From DG towards DQG, one inequality at a time: the acetaldehyde enolate ion (H₂CCHO⁻), (8e, 7o)

The model geometry is planar Cs, with these bond lengths in Å: C1–C2 1.39; C2–O 1.25; C1–H1 1.09; C1–H2 1.09; C2–H3 1.14. Angles: O–C2–C1 131°, H1–C1–C2 121°, H2–C1–C2 121°, H3–C2–C1 111°. Dihedral: H1–C1–C2–O 0°. H is the Coulomb Hamiltonian of 8 electrons in the 7 natural orbitals of a ¹A′ CASSCF/cc-pVDZ solution, with 8 inner orbitals (8 a′) kept full. This finite model is defined by its integrals in double precision, and its lower bounds say nothing about the continuum.

Orbitals (Cs labels; main atomic weights):
1 (a″): π(C1–C2); C1 2p 62%, C2 2p 35%
2 (a′): σ(C1–H1); H1 1s 47%, C1 2p 39%
3 (a′): σ(C2–O); O 2p 62%, C2 2p 25%
4 (a″): mixed π; O 2p 77%, C1 2p 13%
5 (a″): π*(C1–C2, C2–O); C2 2p 51%, C1 2p 20%, non-valence 10%
6 (a′): σ*(C2–O); C2 2p 27%, O 2p 24%, C2 2s 22%
7 (a′): σ*(C1–H1); H1 1s 47%, C1 2p 26%

The determinant Φ with occupations |2222000⟩ lies at −152.2984 hartree. E is H's lowest singlet eigenvalue, in millihartree (mEh) from there, and −E will be called the correlation energy. Starting from the DG lower bound, how much does each short violated inequality of type Q buy?

Energy bounds are rounded outwards (lower ones down, upper ones up). The gaps and percentages that follow come from the printed numbers.

⟨H⟩ is linear in the one- and two-electron density matrices (the moments), so its minimum under conditions that every state obeys is a lower bound, here certified in interval arithmetic. The minimizing moments are called the optimum. With annihilators a, occupations n = a†a and their total N, ⟨B†B⟩ ≥ 0 for any linear combination B of monomials aa (D), a†a† (Q) or a†a (G). The moments are spin-invariant, and obey the sum rules ⟨X(N − 8)⟩ = ⟨XS_z⟩ = 0 for X = 1 or a†a.

Full CI (254 ¹A′ functions) gives a state Ψ with the leading weights |2222000⟩ 0.959, |2220200⟩ 0.013, |2211110⟩ 0.0089, |2022002⟩ 0.0069, |2202020⟩ 0.0043, |0222200⟩ 0.0027 and occupations 1.992, 1.982, 1.979, 1.962, 0.045, 0.021, 0.018. Ψ proves E ≤ −78.50 and is numerically exact, so a lower bound's gap to that is its own slack. DG gives E ≥ −88.96, a gap of 13% of the correlation energy, and DQG gives E ≥ −82.77 (5.4%, in 0.09 s). Each step below finds a few monomials that expose a violation in the last optimum, imposes the condition on all their combinations (a small block of its matrix), and minimizes again. Progress is given as a share of the way from DG to DQG. Moments are uncertified, and those of the DG optimum include the occupations 1.981, 1.980, 1.977, 1.955, 0.060, 0.025, 0.023.

Step 1. The optimum violates Q on orbitals 1 [π(C1–C2)], 4 [mixed π] and 5 [π*(C1–C2, C2–O)]. Take B₁ = a†₅↑a†₅↓, B₂ = a†₄↑a†₄↓ and B₃ = a†₁↑a†₁↓.
rounded mean of | Ψ | DG
B₁†B₁ = (1−n₅↑)(1−n₅↓) = 1 − n₅↑ − n₅↓ + n₅↑n₅↓ | 0.972 | 0.968
B₂†B₂ = (1−n₄↑)(1−n₄↓) = 1 − n₄↑ − n₄↓ + n₄↑n₄↓ | 0.014 | 0.013
B₃†B₃ = (1−n₁↑)(1−n₁↓) = 1 − n₁↑ − n₁↓ + n₁↑n₁↓ | 0.003 | 0.004
B₁†B₂ = a₅↓a₅↑a†₄↑a†₄↓ = a†₄↑a†₄↓a₅↓a₅↑ | −0.114 | −0.127
B₁†B₃ = a₅↓a₅↑a†₁↑a†₁↓ = a†₁↑a†₁↓a₅↓a₅↑ | −0.052 | −0.097
B₂†B₃ = a₄↓a₄↑a†₁↑a†₁↓ = a†₁↑a†₁↓a₄↓a₄↑ | 0.006 | −0.002
For B = B₁ + 3B₂ + 3B₃, the last column gives ⟨B†B⟩ = 0.968 + 9×0.013 + 9×0.004 − 6×0.127 − 6×0.097 − 18×0.002 = −0.259, against 0.237 in Ψ. Then E ≥ −86.82, up by 2.14, and 35% of the way.

Step 2. The optimum violates Q on orbitals 1 [π(C1–C2)] and 5 [π*(C1–C2, C2–O)]. For B = a†₁↑a†₅↓, B†B = (1−n₁↑)(1−n₅↓) = 1 − n₁↑ − n₅↓ + n₁↑n₅↓ has the mean 0.0008 in Ψ, but −0.0009 in that optimum. Then E ≥ −86.78, up by 0.04, and 35% of the way.

Step 3. The optimum violates Q on orbitals 1 [π(C1–C2)], 2 [σ(C1–H1)], 5 [π*(C1–C2, C2–O)] and 7 [σ*(C1–H1)]. Take B₁ = a†₁↑a†₅↓ and B₂ = a†₂↑a†₇↓.
rounded mean of | Ψ | after step 2
B₁†B₁ = (1−n₁↑)(1−n₅↓) = 1 − n₁↑ − n₅↓ + n₁↑n₅↓ | 0.0008 | 0.0000
B₂†B₂ = (1−n₂↑)(1−n₇↓) = 1 − n₂↑ − n₇↓ + n₂↑n₇↓ | 0.0012 | −0.0002
B₁†B₂ = a₅↓a₁↑a†₂↑a†₇↓ = a†₂↑a†₇↓a₅↓a₁↑ | −0.0002 | −0.0018
The last column's −0.0002 for B₂ is already impossible, and the cross term makes it worse. For B = B₁ + B₂, ⟨B†B⟩ = 0.0000 − 0.0002 − 2×0.0018 = −0.0038, against 0.0016 in Ψ. Then E ≥ −86.72, up by 0.06, and 36% of the way.

Step 4. The optimum violates Q on orbitals 1 [π(C1–C2)], 2 [σ(C1–H1)] and 7 [σ*(C1–H1)]. Take B₁ = a†₇↑a†₇↓, B₂ = a†₂↑a†₂↓ and B₃ = a†₁↑a†₁↓.
rounded mean of | Ψ | after step 3
B₁†B₁ = (1−n₇↑)(1−n₇↓) = 1 − n₇↑ − n₇↓ + n₇↑n₇↓ | 0.9894 | 0.9865
B₂†B₂ = (1−n₂↑)(1−n₂↓) = 1 − n₂↑ − n₂↓ + n₂↑n₂↓ | 0.0082 | 0.0078
B₃†B₃ = (1−n₁↑)(1−n₁↓) = 1 − n₁↑ − n₁↓ + n₁↑n₁↓ | 0.0029 | 0.0073
B₁†B₂ = a₇↓a₇↑a†₂↑a†₂↓ = a†₂↑a†₂↓a₇↓a₇↑ | −0.0843 | −0.0873
B₁†B₃ = a₇↓a₇↑a†₁↑a†₁↓ = a†₁↑a†₁↓a₇↓a₇↑ | −0.0075 | −0.0404
B₂†B₃ = a₂↓a₂↑a†₁↑a†₁↓ = a†₁↑a†₁↓a₂↓a₂↑ | 0.0009 | −0.0026
For B = B₁ + 7B₂ + 5B₃, the last column gives ⟨B†B⟩ = 0.9865 + 49×0.0078 + 25×0.0073 − 14×0.0873 − 10×0.0404 − 70×0.0026 = −0.2570, against 0.2715 in Ψ. Then E ≥ −86.64, up by 0.08, and 37% of the way.

Step 5. The optimum violates Q on orbitals 1 [π(C1–C2)], 2 [σ(C1–H1)], 4 [mixed π] and 7 [σ*(C1–H1)]. Take B₁ = a†₇↑a†₇↓, B₂ = a†₂↑a†₂↓ and B₃ = a†₁↑a†₄↓.
rounded mean of | Ψ | after step 4
B₁†B₁ = (1−n₇↑)(1−n₇↓) = 1 − n₇↑ − n₇↓ + n₇↑n₇↓ | 0.9894 | 0.9867
B₂†B₂ = (1−n₂↑)(1−n₂↓) = 1 − n₂↑ − n₂↓ + n₂↑n₂↓ | 0.0082 | 0.0083
B₃†B₃ = (1−n₁↑)(1−n₄↓) = 1 − n₁↑ − n₄↓ + n₁↑n₄↓ | 0.0001 | 0.0034
B₁†B₂ = a₇↓a₇↑a†₂↑a†₂↓ = a†₂↑a†₂↓a₇↓a₇↑ | −0.0843 | −0.0864
B₁†B₃ = a₇↓a₇↑a†₁↑a†₄↓ = a†₁↑a†₄↓a₇↓a₇↑ | 0.0035 | 0.0213
B₂†B₃ = a₂↓a₂↑a†₁↑a†₄↓ = a†₁↑a†₄↓a₂↓a₂↑ | −0.0004 | 0.0038
For B = B₁ + 7B₂ − 6B₃, the last column gives ⟨B†B⟩ = 0.9867 + 49×0.0083 + 36×0.0034 − 14×0.0864 − 12×0.0213 − 84×0.0038 = −0.2686, against 0.2062 in Ψ. Then E ≥ −86.60, up by 0.04, and 38% of the way.

Step 6. The optimum violates Q on orbitals 2 [σ(C1–H1)], 6 [σ*(C2–O)] and 7 [σ*(C1–H1)]. Take B₁ = a†₂↑a†₆↑ and B₂ = a†₂↑a†₇↑.
rounded mean of | Ψ | after step 5
B₁†B₁ = (1−n₂↑)(1−n₆↑) = 1 − n₂↑ − n₆↑ + n₂↑n₆↑ | 0.0083 | 0.0066
B₂†B₂ = (1−n₂↑)(1−n₇↑) = 1 − n₂↑ − n₇↑ + n₂↑n₇↑ | 0.0008 | −0.0001
B₁†B₂ = −(1 − n₂↑)a†₇↑a₆↑ | 0.0022 | 0.0022
The last column's −0.0001 for B₂ is already impossible, and the cross term makes it worse. For B = B₁ − 2B₂, ⟨B†B⟩ = 0.0066 − 4×0.0001 − 4×0.0022 = −0.0026, against 0.0027 in Ψ. Then E ≥ −86.48, up by 0.12, and 40% of the way.

Step 7. The optimum violates Q on orbitals 1 [π(C1–C2)], 2 [σ(C1–H1)] and 3 [σ(C2–O)]. Take B₁ = a†₁↑a†₃↑ and B₂ = a†₁↑a†₂↑.
rounded mean of | Ψ | after step 6
B₁†B₁ = (1−n₁↑)(1−n₃↑) = 1 − n₁↑ − n₃↑ + n₁↑n₃↑ | 0.0001 | 0.0021
B₂†B₂ = (1−n₁↑)(1−n₂↑) = 1 − n₁↑ − n₂↑ + n₁↑n₂↑ | 0.0001 | 0.0008
B₁†B₂ = −(1 − n₁↑)a†₂↑a₃↑ | 0.0000 | −0.0022
In the last column the cross term's size exceeds the Cauchy–Schwarz limit √(0.0021×0.0008) = 0.0013. For B = B₁ + B₂, ⟨B†B⟩ = 0.0021 + 0.0008 − 2×0.0022 = −0.0015, against 0.0002 in Ψ. Then E ≥ −86.47, up by 0.01, and 40% of the way.

Step 8. The optimum violates Q on orbitals 3 [σ(C2–O)] and 6 [σ*(C2–O)]. For B = a†₃↑a†₆↑, B†B = (1−n₃↑)(1−n₆↑) = 1 − n₃↑ − n₆↑ + n₃↑n₆↑ has the mean 0.0009 in Ψ, but −0.0006 in that optimum. Then E ≥ −86.42, up by 0.05, and 41% of the way.

Step 9. The optimum violates Q on orbitals 2 [σ(C1–H1)], 3 [σ(C2–O)] and 6 [σ*(C2–O)]. Take B₁ = a†₆↑a†₆↓, B₂ = a†₂↑a†₂↓ and B₃ = a†₃↑a†₃↓.
rounded mean of | Ψ | after step 8
B₁†B₁ = (1−n₆↑)(1−n₆↓) = 1 − n₆↑ − n₆↓ + n₆↑n₆↓ | 0.9835 | 0.9821
B₂†B₂ = (1−n₂↑)(1−n₂↓) = 1 − n₂↑ − n₂↓ + n₂↑n₂↓ | 0.0082 | 0.0088
B₃†B₃ = (1−n₃↑)(1−n₃↓) = 1 − n₃↑ − n₃↓ + n₃↑n₃↓ | 0.0051 | 0.0055
B₁†B₂ = a₆↓a₆↑a†₂↑a†₂↓ = a†₂↑a†₂↓a₆↓a₆↑ | −0.0066 | −0.0052
B₁†B₃ = a₆↓a₆↑a†₃↑a†₃↓ = a†₃↑a†₃↓a₆↓a₆↑ | −0.0663 | −0.0738
B₂†B₃ = a₂↓a₂↑a†₃↑a†₃↓ = a†₃↑a†₃↓a₂↓a₂↑ | 0.0002 | −0.0045
For B = B₁ + 4B₂ + 10B₃, the last column gives ⟨B†B⟩ = 0.9821 + 16×0.0088 + 100×0.0055 − 8×0.0052 − 20×0.0738 − 80×0.0045 = −0.2047, against 0.2619 in Ψ. Then E ≥ −86.41, up by 0.01, and 41% of the way.

Step 10. The optimum violates Q on orbitals 1 [π(C1–C2)], 3 [σ(C2–O)], 5 [π*(C1–C2, C2–O)] and 6 [σ*(C2–O)]. Take B₁ = a†₃↑a†₆↑ and B₂ = a†₁↑a†₅↑.
rounded mean of | Ψ | after step 9
B₁†B₁ = (1−n₃↑)(1−n₆↑) = 1 − n₃↑ − n₆↑ + n₃↑n₆↑ | 0.0009 | 0.0000
B₂†B₂ = (1−n₁↑)(1−n₅↑) = 1 − n₁↑ − n₅↑ + n₁↑n₅↑ | 0.0003 | −0.0001
B₁†B₂ = a₆↑a₃↑a†₁↑a†₅↑ = a†₁↑a†₅↑a₆↑a₃↑ | −0.0002 | −0.0008
The last column's −0.0001 for B₂ is already impossible, and the cross term makes it worse. For B = B₁ + B₂, ⟨B†B⟩ = 0.0000 − 0.0001 − 2×0.0008 = −0.0017, against 0.0008 in Ψ. Then E ≥ −86.28, up by 0.13, and 43% of the way.

Some later steps, taken in the same way:
step | type | the block's lowest eigenvalue | E ≥ | of the way | gap over −E
15 | Q | −0.0014 | −85.92 | 49% | 9.5%
20 | Q | −0.00053 | −85.68 | 53% | 9.1%
30 | Q | −0.00034 | −85.28 | 59% | 8.6%
40 | Q | −0.000029 | −85.10 | 62% | 8.4%

At step 10, withdrawing the block of step 1, 2, 3, 4, 5, 6, 7, 8, 9 or 10 would cost 2.18, under 0.01, 0.06, 0.03, 0.01, 0.16, under 0.01, under 0.01, under 0.01 or 0.13 mEh. After step 40, the whole matrix still has an eigenvalue of −0.010 in Q.